A moment bootstrap for the Hubbard model on the two-leg ladder at n = 1

Spin-½ electrons move on an infinite one-dimensional lattice with sites A and B in each cell. Each cell's bonds, with the far end's cell offset in brackets, are of two types:
  α (legs): A–A(1), B–B(1), with t = 1
  β (rungs): A–B, with t = 2
Each site has three bonds.

  H = −Σ_bonds t T_ij + Σ_sites (U/2) q_i²,

with T_ij = Σ_σ (c†_iσ c_jσ + h.c.) and q_i = n_i − 1. Here U = 2. There is n = 1 electron per site, and e is the ground-state energy per site. Which families of operators raise the lower bound on e most?

Bounds on e are rounded outwards (lower ones down, upper ones up). Gaps and percentages come from the rounded bounds.

For any operators O_a, the matrix ⟨O_a† O_b⟩ is positive semidefinite. The expectation values (moments) of a ground state averaged over the symmetries of H, particle–hole included, obey this. So the least energy of all symmetric moments that do, and that have the given density, is a lower bound, which a sum of squares certifies. Sites are named by position, so B1 is site B of cell 1. The equation of motion
  [c↑(A1), H] = −[c↑(A0) + c↑(A2)] + 2(n↓(A1) − ½) c↑(A1) − 2 c↑(B1)
suggests which O to try.

Positive density matrices on single bonds, kept throughout, give e ≥ −3.53113. At that optimum the amplitudes g = ⟨c†_i↑ c_j↑⟩ around a site have Σg² = 3 × 0.496² ≈ 0.738, above Pauli's limit ⟨n↑⟩(1 − ⟨n↑⟩) = 0.500 × 0.500 ≈ 0.250. Operators are taken from windows: those of radius 0 to 4, counted in bonds, around the sites A0 A1 hold 2, 6, 10, 14 and 18 sites. Taking as O every c_i and c†_i in the largest window gives −1.86223. That optimum has Σg² = 2 × 0.205² + 0.282² ≈ 0.164. The site is empty, spin up, spin down or doubly occupied with probabilities 0.044, 0.456, 0.456 and 0.044, for which Cauchy–Schwarz allows 0.456(√0.044 + √0.044)² ≈ 0.080, so no state has these moments. Adding b_iσ = (2n_i,−σ − 1)c_iσ gives −1.63680. With windows of radius 0, 1, 2, 3 and 4 this bound is −3.53113, −1.69426, −1.64883, −1.63835 and −1.63680.

Upper bounds come from trial states. Uncorrelated sites, filled at random so as to minimize just the on-site terms, have energy 0. A Hartree–Fock state in a doubled cell (local spins up to 0.17, hardly any net spin) gives e ≤ −1.51927. Matrix-product states of bond dimension 16, 40 and 100 give e ≤ −1.57413, −1.57614 and −1.57654. A gap is the distance from a lower bound to −1.57654, relative to the energy 1.57654 gained over the uncorrelated sites.

Each round now tries every remaining family and keeps the best. One-site operators fill the window of radius 3, and the others that of radius 2, which has 12 bonds. Here a pair i, j is a bond; a triple i, j, k is any three connected sites; l is two bonds from i; S is the spin. Adjoints and all spin components are included. The 4-site ρ is the density matrix of the sites A0 B0 A1 B1. A ground state also has ⟨[H, O]⟩ = 0, which is tried for number-conserving O of low degree whose equation needs no new moments. Trials above a size limit were skipped. Each entry is the rise of the rounded lower bound, in percent of the distance 0.06026 from −1.63680 to the upper bound, and 0 stands for anything under 0.05.
family | new moments at first | round 1 | round 2 | round 3 | round 4 | round 5
{n_i, n_i², S_i, c†_i c_j} | 107 | 0 | 0.1 | 8.2 | 0 | not tried
{c_i c_i, c_i c_j} | 42 | 0 | 0 | 5.1 | 0 | not tried
q_i c_j | 60 | 10.9 | 0.7 | 13.1 | kept | kept
S_i c_j | 80 | 49.9 | 4.9 | 10.3 | not tried | not tried
c†_i c_j c_j | 59 | 7.0 | 0.5 | 2.2 | 1.7 | kept
S_i S_j | 40 | 0 | 0 | 0 | 0 | not tried
{c†_i b_j, b†_i b_j} | 215 | 0 | 0 | 0 | 0 | not tried
S_i b_j | 80 | 4.9 | 6.7 | 7.5 | not tried | not tried
q_i b_j | 60 | 3.3 | 0.4 | 6.3 | not tried | not tried
c†_i c_j c_k | 774 | 14.3 | 6.8 | kept | kept | kept
c_i c_l | 46 | 0 | 0 | 2.8 | 0 | not tried
S_i c_l | 130 | 66.3 | kept | kept | kept | kept
4-site ρ | 160 | 3.3 | 0 | 11.1 | 1.0 | not tried
⟨[H, O]⟩ = 0 | 0 | no equations | no equations | 2.9 | 0.3 | 0.3
Once c†_i c_j c_k is in, the gain from q_i c_j grows from 0.7% to 13.1%. Once c†_i c_j c_k is in, the gain from 4-site ρ grows from 0% to 11.1%. Most of what S_i c_j offered in round 1 is also supplied by S_i c_l. Most of what q_i c_j offered in round 1 is also supplied by S_i c_l.

In the ladder each row adds to those above it. The last columns are some uncertified means at one optimum. Sums and limits use their unrounded values.
added | moments | largest matrix | seconds for this solve alone | lower bound | gap | q_i² | T_ij on α | T_ij on β | S_i·S_j on α | S_i·S_j on β | Σg² | its Cauchy–Schwarz limit
bonds only | 13 | 4 | <0.1 | −3.53113 | 124% | 0.438 | 1.985 | 1.985 | −0.422 | −0.422 | 0.738 | 0.246
c_i | 21 | 18 | <0.1 | −1.86223 | 18% | 0.087 | 0.821 | 1.129 | −0.567 | −0.685 | 0.164 | 0.080
b_i | 37 | 36 | <0.1 | −1.63680 | 3.8% | 0.298 | 0.335 | 1.599 | −0.192 | −0.484 | 0.174 | 0.209
S_i c_l | 167 | 64 | 0.1 | −1.59682 | 1.3% | 0.342 | 0.255 | 1.684 | −0.162 | −0.451 | 0.185 | 0.225
c†_i c_j c_k | 1144 | 184 | 4 | −1.59270 | 1.0% | 0.345 | 0.252 | 1.685 | −0.061 | −0.365 | 0.185 | 0.226
q_i c_j | 1361 | 208 | 6 | −1.58483 | 0.53% | 0.351 | 0.203 | 1.732 | −0.049 | −0.421 | 0.193 | 0.228
c†_i c_j c_j | 1594 | 232 | 7 | −1.58379 | 0.46% | 0.352 | 0.196 | 1.740 | −0.050 | −0.424 | 0.194 | 0.228
⟨[H, O]⟩ = 0 | 1594 | 232 | 8 | −1.58363 | 0.45% | 0.354 | 0.192 | 1.746 | −0.048 | −0.423 | 0.195 | 0.229
A spin with three neighbours has Σ_j S_i·S_j ≥ −1.25. In the row 'c_i', a site holds a spin with probability 0.912, which allows −1.140, yet the sum is −1.819. The later rows respect this to 0.01.

From the bound −1.58363 after round 5, leaving out c_i costs 0.02220; c†_i c_j c_k costs 0.01191; b_i costs 0.00595; q_i c_j costs 0.00566; S_i c_l costs 0.00459; c†_i c_j c_j costs 0.00102; ⟨[H, O]⟩ = 0 costs 0.00016.

The gap 0.00709 of the best bound splits among the terms of H by the difference of their uncertified means:
term | coefficient per site | mean in the bound | in the best trial state | part of the gap
q_i² | 1 | 0.3543 | 0.3557 | 0.0014
T_ij on α bonds | −1 | 0.1917 | 0.0853 | 0.1064
T_ij on β bonds | −1 | 1.7462 | 1.8469 | −0.1007

Result: −1.58363 ≤ e ≤ −1.57654, a gap of 0.45%. The best mean-field energy found, −1.51927, is too high by 0.05727 to 0.06436.